Local-energy lower bounds in the S sector of charges −2, −1, +2 with masses 6, 1, 12

Particles 1, 2 and 3 have charges −2, −1, +2 and masses 6, 1, 12, and move in continuous space. With ħ = 1,
H = p₁²/12 + p₂²/2 + p₃²/24 − 4/r₁ − 2/r₂ + 2/r₁₂,
where r₁ and r₂ are measured from particle 3 and p₃ = −p₁ − p₂.
The S sector has L = 0 and even parity. Its continuum starts at E∞ = −32, the 1s energy of the pair (1, 3), whose reduced mass is 4. Bound the bottom E₁ of its spectrum from below without knowing any higher level, with gaps relative to |E∞|.

Bounds are rounded outwards (lower ones down, upper ones up). Gaps come from the printed numbers, as does the final percentage, which is rounded up.

Barta's inequality. Take φ = exp(−S), which needn't be normalizable. Writing ψ = φf gives ⟨H⟩ = ∫ |φ|² Σᵢ|∇ᵢf|²/(2mᵢ) + ⟨Hφ/φ⟩, so E₁ is at least the infimum of the local energy Hφ/φ = V + Σᵢ(ΔᵢS − |∇ᵢS|²)/(2mᵢ). The poles of the potential V cancel if S's slope in each distance is exactly that pair's reduced mass times its attraction, here 4 × 4, (12/13) × 2 and −(6/7) × 2. That gives S₀ = 16r₁ + (24/13)r₂ − (12/7)r₁₂ and, with θᵢ the angle at particle i,
Hφ/φ = −3236/91 + (32/7) cos θ₁ + (288/91) cos θ₂ − (32/13) cos θ₃.
This is least on a straight line, since a stationary triangle would need all three cosines' coefficients to share a strict sign. With particle 1, 2 or 3 in the middle it is −276/7, −476/13 or −2308/91, so E₁ ≥ −276/7. Dropping the repulsion and p₃² gives −50, which is worse. From above, 111 Hylleraas terms reach only −31.999873, so the bound is E₁ ≤ E∞ ≤ −32.000000.

Cubic corrections. Take S = S₀ + P/(ℓ² + r₁² + r₂²) with ℓ = 0.2, where the cubic P leaves those slopes unchanged wherever two particles meet. Hφ/φ is concave in P, so the best P solves a convex problem. Its terms were dropped one at a time, always the one least missed on a sample of triangles. The table admits them in the reverse order, and gives the best bound so far:
term added | E₁ ≥ | gap/|E∞|
r₂(r₁² − r₁₂²) | −276/7 | 0.23
r₂² | −38.16 | 0.19
r₁³ | −34.15 | 0.067
[r₁r₂(r₁ + r₂ − r₁₂) + r₁₂(r₁² + r₂²)/2] | −33.59 | 0.050
r₂³ | −32.878 | 0.027
r₁(r₂² − r₁₂²) | −32.737 | 0.023
r₁₂³ | −32.263 | 0.0082
r₁² | −32.0904 | 0.0028
r₁₂² | −32.0321 | 0.0010
r₁₂(r₁² − r₂²) | −32.0311 | 9.7e-4
With all the terms, ℓ = 0.07 gives −32.0808, ℓ = 0.4 gives −32.157, ℓ = 0.9 gives −32.815 and ℓ = 2 gives −34.2.

Certificates. Clearing denominators turns Hφ/φ − E into a polynomial of degree 11, and its Bernstein coefficients are checked to be nonnegative on boxes of size and shape that cover all triangles, however large. With P's coefficients rounded, which can cost a little,
P = 0.16r₂² − 3r₁³ − 1.2r₂(r₁² − r₁₂²) proves E₁ ≥ −34.25;
P = 0.5886r₁² + 0.2649r₂² − 3.045r₁³ − 1.307r₂³ − 0.6496r₁₂³ − 0.7229r₁(r₂² − r₁₂²) − 1.574r₂(r₁² − r₁₂²) + 1.286[r₁r₂(r₁ + r₂ − r₁₂) + r₁₂(r₁² + r₂²)/2] proves E₁ ≥ −32.0944. On a few triangles, the local energy of S₀ compares as follows with that for the last P, whose three parts use the unrounded slopes:
r₁, r₂, r₁₂ | Hφ/φ for S₀ | S's three slopes | V | terms linear in S | quadratic term | Hφ/φ
0.07, 0.14, 0.07 | −39.429 | 16.4, 1.81, −1.23 | −42.857 | 52.154 | −40.077 | −30.780
0.07, 0.14, 0.21 | −25.363 | 16.5, 2.61, −1.23 | −61.9048 | 71.3201 | −28.4495 | −19.0342
0.14, 0.07, 0.07 | −36.615 | 15.5, 2.06, −1.35 | −28.571 | 34.992 | −35.525 | −29.104
0.14, 0.21, 0.28 | −29.033 | 15.6, 1.95, −0.826 | −30.952 | 30.448 | −29.278 | −29.782
0.14, 0.7, 0.7 | −32.248 | 15.9, 0.483, −0.0204 | −28.571 | 28.457 | −31.738 | −31.852
0.21, 0.28, 0.35 | −30.286 | 14.8, 1.70, −0.612 | −20.4762 | 18.4555 | −27.4198 | −29.4405
0.35, 0.14, 0.28 | −33.921 | 13.3, 2.43, −0.942 | −18.571 | 23.218 | −26.444 | −21.797
0.42, 0.56, 0.7 | −30.286 | 14.0, 1.61, −0.362 | −10.238 | 8.409 | −24.899 | −26.728

What holds the cubic bound down at ℓ = 0.2. The dual optimum (uncertified) is a distribution over the triangles where Hφ/φ is least. Each row merges nearby triangles and shows the heaviest:
weight | r₁, r₂, r₁₂
92% | infinitely large, as ≈ 0 : 1.00 : 1.00 (flat)
6% | 0.103, 0.427, 0.473
2% | 0.055, 0.252, 0.197 (flat)
< 1% | all others

Higher degrees. Take S = S₀ + P/(ℓ² + r₁² + r₂²)ⁿ, with P of degree 2n + 1 and ℓ from a coarse scan:
n | coefficients | ℓ | E₁ ≥ | gap/|E∞| | seconds
1 | 10 | 0.2 | −32.0311 | 9.7e-4 | 2
2 | 40 | 0.4 | −32.000321 | 1.0e-5 | 20
At n = 2 the search stopped at its tolerance, 1e-5 of the energy.
So −32.000321 ≤ E₁ ≤ −32.000000. That doesn't decide whether particle 2 binds, but any binding is under 0.0011% of |E∞|.